A sum of squares for free fermions on an open chain of five sites

The c are fermion operators, and n = c†c. There are N particles. Enclose the lowest eigenvalue E₀ of
  (a) H = −(c†₁c₂ + 2c†₂c₃ + 2c†₃c₄ + c†₄c₅ + h.c.); N = 3
  (b) H = −2n₃ − (c†₁c₂ + 2c†₂c₃ + 2c†₃c₄ + c†₄c₅ + h.c.); N = 2

Bounds are rounded outwards (lower ones down, upper ones up). Unless stated otherwise, percentages come from the rounded numbers as printed.

(a) The aim is to write the energy as a constant plus squares A†A, whose means cannot be negative. H is unchanged by complex conjugation and the site permutation (1 5)(2 4). Average the ground state over the group that these generate, and write ≃ between operators that then have equal means. Then H ≃ −4c†₁c₂ − 8c†₂c₃. Take
  A₁ = c₂ − 2c₃ + 2c₄ − c₅
    A₁†A₁ = n₂ + 4n₃ + 4n₄ + n₅ − (2c†₂c₃ − 2c†₂c₄ + c†₂c₅ + 4c†₃c₄ − 2c†₃c₅ + 2c†₄c₅ + h.c.) ≃ n₁ + 5n₂ + 4n₃ − 4c†₁c₂ + 4c†₁c₃ − 2c†₁c₄ − 12c†₂c₃ + 4c†₂c₄
  A₂ = c†₂ + c†₃ − c†₅
    A₂†A₂ = 3 − n₂ − n₃ − n₅ − (c†₂c₃ − c†₂c₅ − c†₃c₅ + h.c.) ≃ 3 − n₁ − n₂ − n₃ + 2c†₁c₃ + 2c†₁c₄ − 2c†₂c₃
  A₃ = c†₂ + 3c†₃ + 4c†₄ + 3c†₅
    A₃†A₃ = 35 − n₂ − 9n₃ − 16n₄ − 9n₅ − (3c†₂c₃ + 4c†₂c₄ + 3c†₂c₅ + 12c†₃c₄ + 9c†₃c₅ + 12c†₄c₅ + h.c.) ≃ 35 − 9n₁ − 17n₂ − 9n₃ − 24c†₁c₂ − 18c†₁c₃ − 6c†₁c₄ − 30c†₂c₃ − 8c†₂c₄
  (Σn − 3) ≃ −3 + 2n₁ + 2n₂ + n₃, whose mean is 0
Let W = 2A₁†A₁ + 5A₂†A₂ + A₃†A₃ + 6(Σn − 3), and compare it with the energy term by term:
operator | coefficient in W | in 8H
c†₁c₂ | 2·(−4) − 24 = −32 | −32
c†₂c₃ | 2·(−12) + 5·(−2) − 30 = −64 | −64
n₂ | 2·5 + 5·(−1) − 17 + 6·2 = 0 | 0
c†₂c₄ | 2·4 − 8 = 0 | 0
c†₁c₄ | 2·(−2) + 5·2 − 6 = 0 | 0
n₃ | 2·4 + 5·(−1) − 9 + 6 = 0 | 0
c†₁c₃ | 2·4 + 5·2 − 18 = 0 | 0
n₁ | 2 + 5·(−1) − 9 + 6·2 = 0 | 0
1 | 5·3 + 35 + 6·(−3) = 32 | 0
So 8H ≃ W − 32. As ⟨W⟩ ≥ 0, E₀ ≥ −4.

For an upper bound, take the state (unnormalized; a ket lists its sites' occupations, and its own creation operators stand in the order of those sites):
  |11100⟩ + 2|11010⟩ + 2|11001⟩ + 2|10110⟩ + 3|10101⟩ + 2|10011⟩ + |01110⟩ + 2|01101⟩ + 2|01011⟩ + |00111⟩ on sites 1, 2, 3, 4 and 5, with ⟨c†₁c₂⟩ = ⟨c†₂c₃⟩ = ⟨c†₃c₄⟩ = ⟨c†₄c₅⟩ = 1/3
This gives −12·(1/3) = −4 from the hopping. So ⟨H⟩ = −4. The bounds meet, so E₀ = −4.

(b) Average as before. Then H ≃ −2n₃ − 4c†₁c₂ − 8c†₂c₃. Take
  A₁ = c₁ + 2c₂ − 3c₃ + 3c₄
    A₁†A₁ = n₁ + 4n₂ + 9n₃ + 9n₄ + (2c†₁c₂ − 3c†₁c₃ + 3c†₁c₄ − 6c†₂c₃ + 6c†₂c₄ − 9c†₃c₄ + h.c.) ≃ n₁ + 13n₂ + 9n₃ + 4c†₁c₂ − 6c†₁c₃ + 6c†₁c₄ − 30c†₂c₃ + 12c†₂c₄
  A₂ = 2c₁ − 2c₂ + c₃
    A₂†A₂ = 4n₁ + 4n₂ + n₃ − (4c†₁c₂ − 2c†₁c₃ + 2c†₂c₃ + h.c.) ≃ 4n₁ + 4n₂ + n₃ − 8c†₁c₂ + 4c†₁c₃ − 4c†₂c₃
  A₃ = 3c†₂ + 10c†₃ + 6c†₄ + 3c†₅
    A₃†A₃ = 154 − 9n₂ − 100n₃ − 36n₄ − 9n₅ − (30c†₂c₃ + 18c†₂c₄ + 9c†₂c₅ + 60c†₃c₄ + 30c†₃c₅ + 18c†₄c₅ + h.c.) ≃ 154 − 9n₁ − 45n₂ − 100n₃ − 36c†₁c₂ − 60c†₁c₃ − 18c†₁c₄ − 180c†₂c₃ − 36c†₂c₄
  (Σn − 2) ≃ −2 + 2n₁ + 2n₂ + n₃, whose mean is 0
Let W = 6A₁†A₁ + 39A₂†A₂ + 2A₃†A₃ − 72(Σn − 2):
operator | in W | in 90H
c†₁c₂ | 6·4 + 39·(−8) + 2·(−36) = −360 | −360
c†₂c₃ | 6·(−30) + 39·(−4) + 2·(−180) = −696 | −720
n₃ | 6·9 + 39 + 2·(−100) − 72 = −179 | −180
n₁ | 6 + 39·4 + 2·(−9) − 72·2 = 0 | 0
c†₁c₃ | 6·(−6) + 39·4 + 2·(−60) = 0 | 0
c†₁c₄ | 6·6 + 2·(−18) = 0 | 0
n₂ | 6·13 + 39·4 + 2·(−45) − 72·2 = 0 | 0
c†₂c₄ | 6·12 + 2·(−36) = 0 | 0
1 | 2·154 − 72·(−2) = 452 | 0
So 90H ≃ W − 452 − n₃ − 24c†₂c₃. As ⟨W⟩ ≥ 0 and products of n's have means in [0, 1] and the other terms in [−½, ½], E₀ ≥ (−452 − 1 − 12)/90 = −31/6 ≥ −5.1667.

For an upper bound, take the state:
  |11000⟩ + 3|10100⟩ + 2|10010⟩ + |10001⟩ + 3|01100⟩ + 3|01010⟩ + 2|01001⟩ + 3|00110⟩ + 3|00101⟩ + |00011⟩ on sites 1, 2, 3, 4 and 5, with ⟨c†₁c₂⟩ = ⟨c†₄c₅⟩ = 17/56, ⟨c†₂c₃⟩ = ⟨c†₃c₄⟩ = 9/28, ⟨n₃⟩ = 9/14
This gives −4·(17/56) − 8·(9/28) = −53/14 from the hopping and −2·(9/14) = −9/7 from the site terms. So ⟨H⟩ = −71/14 ≤ −5.0714.

Hence −5.1667 ≤ E₀ ≤ −5.0714, a gap of 2.5% of the energy that the trial state gains by hopping (3.786). Numerically (uncertified) E₀ ≈ −5.0839, so the lower bound has 87% of the slack. Of the unrounded lower bound's slack in the ground state, in shares rounded to add up, the squares in turn hold 4%, 15%, 22%, and the leftover terms 59%.